Necessary and sufficient conditions for the well sech²(r)/r to bind in two dimensions

In the continuum in two dimensions, H = −∇² − g v(r) (ħ = 1, mass ½), with v(r) = sech²(r)/r. For angular momenta m = 1, 2, 3, 4, 5, 7 and 12, bound the coupling at which the first bound state appears.

Bounds and their coefficients are rounded outwards (lower bounds down, sufficient couplings up). The table of lower bounds and the errors come from the printed numbers.

With t = ln r and λ = m, a sector binds exactly when some w(t), which stands for the radial function, has ∫(w′² + λ²w²) dt < g∫q w² dt, where q = r²v. Hölder's inequality and the sharp Sobolev inequality on the line then require g^p I(p) ≥ C(2λ)^(2p−1), with I(p) = ∫q^p dt and C = p^p Γ(p)²/((p − 1)^(p−1) Γ(2p)) (Glaser–Martin–Grosse–Thirring). p = 1 is Bargmann's condition.

I(1) = ∫ sech²(r) dr ≈ 1.00000, so g ≥ 1.9999λ
I(5/4) = ∫ r^(1/4) (sech(r))^(5/2) dr ≈ 0.712493, so g ≥ 3.3817λ^(6/5)
I(3/2) = ∫ √r sech³(r) dr ≈ 0.522274, so g ≥ 3.9377λ^(4/3)
I(2) = ∫ r sech⁴(r) dr ≈ 0.295431, so g ≥ 4.2488λ^(3/2)
I(3) = ∫ r² sech⁶(r) dr ≈ 0.105316, so g ≥ 4.0889λ^(5/3)
I(4) = ∫ r³ sech⁸(r) dr ≈ 0.0403109, so g ≥ 3.8294λ^(7/4)
I(6) = ∫ r⁵ sech¹²(r) dr ≈ 0.00651206, so g ≥ 3.4525λ^(11/6)
p → ∞ is Hardy's bound. q peaks at r ≈ 0.772, where dq/dr = (1 − 2r tanh(r)) sech²(r) vanishes, and q ≤ 0.44775 gives g ≥ 2.2333λ².

The resulting lower bounds on g are:
m | p = 1 | 5/4 | 3/2 | 2 | 3 | 4 | 6 | ∞
1 | 1.99 | 3.38 | 3.93 | 4.248 | 4.08 | 3.82 | 3.45 | 2.23
2 | 3.99 | 7.76 | 9.92 | 12.0 | 12.981 | 12.88 | 12.30 | 8.93
3 | 5.99 | 12.6 | 17.0 | 22.0 | 25.51 | 26.18 | 25.87 | 20.0
4 | 7.99 | 17.8 | 25.0 | 33.9 | 41.2 | 43.32 | 43.84 | 35.7
5 | 9.99 | 23.3 | 33.6 | 47.5 | 59.7 | 64.0 | 66.00 | 55.8
7 | 13.9 | 34.9 | 52.7 | 78.6 | 104 | 115.3 | 122.3 | 109
12 | 23.9 | 66.7 | 108 | 176 | 257 | 296 | 328 | 321

Any trial w gives a sufficient coupling, the left side's integral over the right's. Calogero's has a kink at r = R, and the Sobolev optimizers are smooth.
m = 1: min(r/R, R/r) with R = 0.69 gives 2/0.35333, or 5.67. sech(ln(r/0.63)) gives (8/3)/0.618827, or 4.310.
m = 2: min(r/R, R/r)² with R = 0.73 gives 4/0.20564, or 19.5. sech²(ln(r/0.68)) gives (32/5)/0.488754, or 13.095.
m = 3: min(r/R, R/r)³ with R = 0.76 gives 6/0.14307, or 42.0. sech³(ln(r/0.7)) gives (384/35)/0.416587, or 26.337.
m = 4: min(r/R, R/r)⁴ with R = 0.77 gives 8/0.10917, or 73.3. sech⁵(4 ln(r/0.71)/5) gives (4096/231)/0.402159, or 44.10.
m = 5: min(r/R, R/r)⁵ with R = 0.77 gives 10/0.088099, or 113.6. sech⁵(ln(r/0.72)) gives (5120/231)/0.334768, or 66.209.
m = 7: min(r/R, R/r)⁷ with R = 0.77 gives 14/0.063424, or 221. sech⁸(7 ln(r/0.73)/8) gives (458752/12155)/0.304548, or 123.928.
m = 12: min(r/R, R/r)¹² with R = 0.77 gives 24/0.037203, or 646. sech⁸(3 ln(r/0.76)/2) gives (786432/12155)/0.185448, or 348.9.

A validated node count gives the true thresholds, and relative errors are measured from the middle of its interval. The table has them for the better upper bound and for the best finite p above. Its last columns share out the latter's loss, unless that is negligible, between the two inequalities, in the true state (uncertified).
m | between | upper bound's error | p | its error | Hölder's share | Sobolev's
1 | 4.2961 and 4.2962 | 0.32% | 2 | 1.1% | 79% | 21%
2 | 13.0662 and 13.0663 | 0.22% | 3 | 0.65% | 75% | 25%
3 | 26.2957 and 26.2958 | 0.16% | 4 | 0.44% | 72% | 28%
4 | 43.988 and 43.989 | 0.25% | 6 | 0.34% | 62% | 38%
5 | 66.1460 and 66.1461 | 0.095% | 6 | 0.22% | 69% | 31%
7 | 123.8592 and 123.8593 | 0.056% | 6 | 1.3% | 57% | 43%
12 | 346.30 and 346.31 | 0.75% | 6 | 5.3% | 54% | 46%

Where the rounded working above lands on a short decimal, the bound is taken one unit further out, to allow for the digits not shown.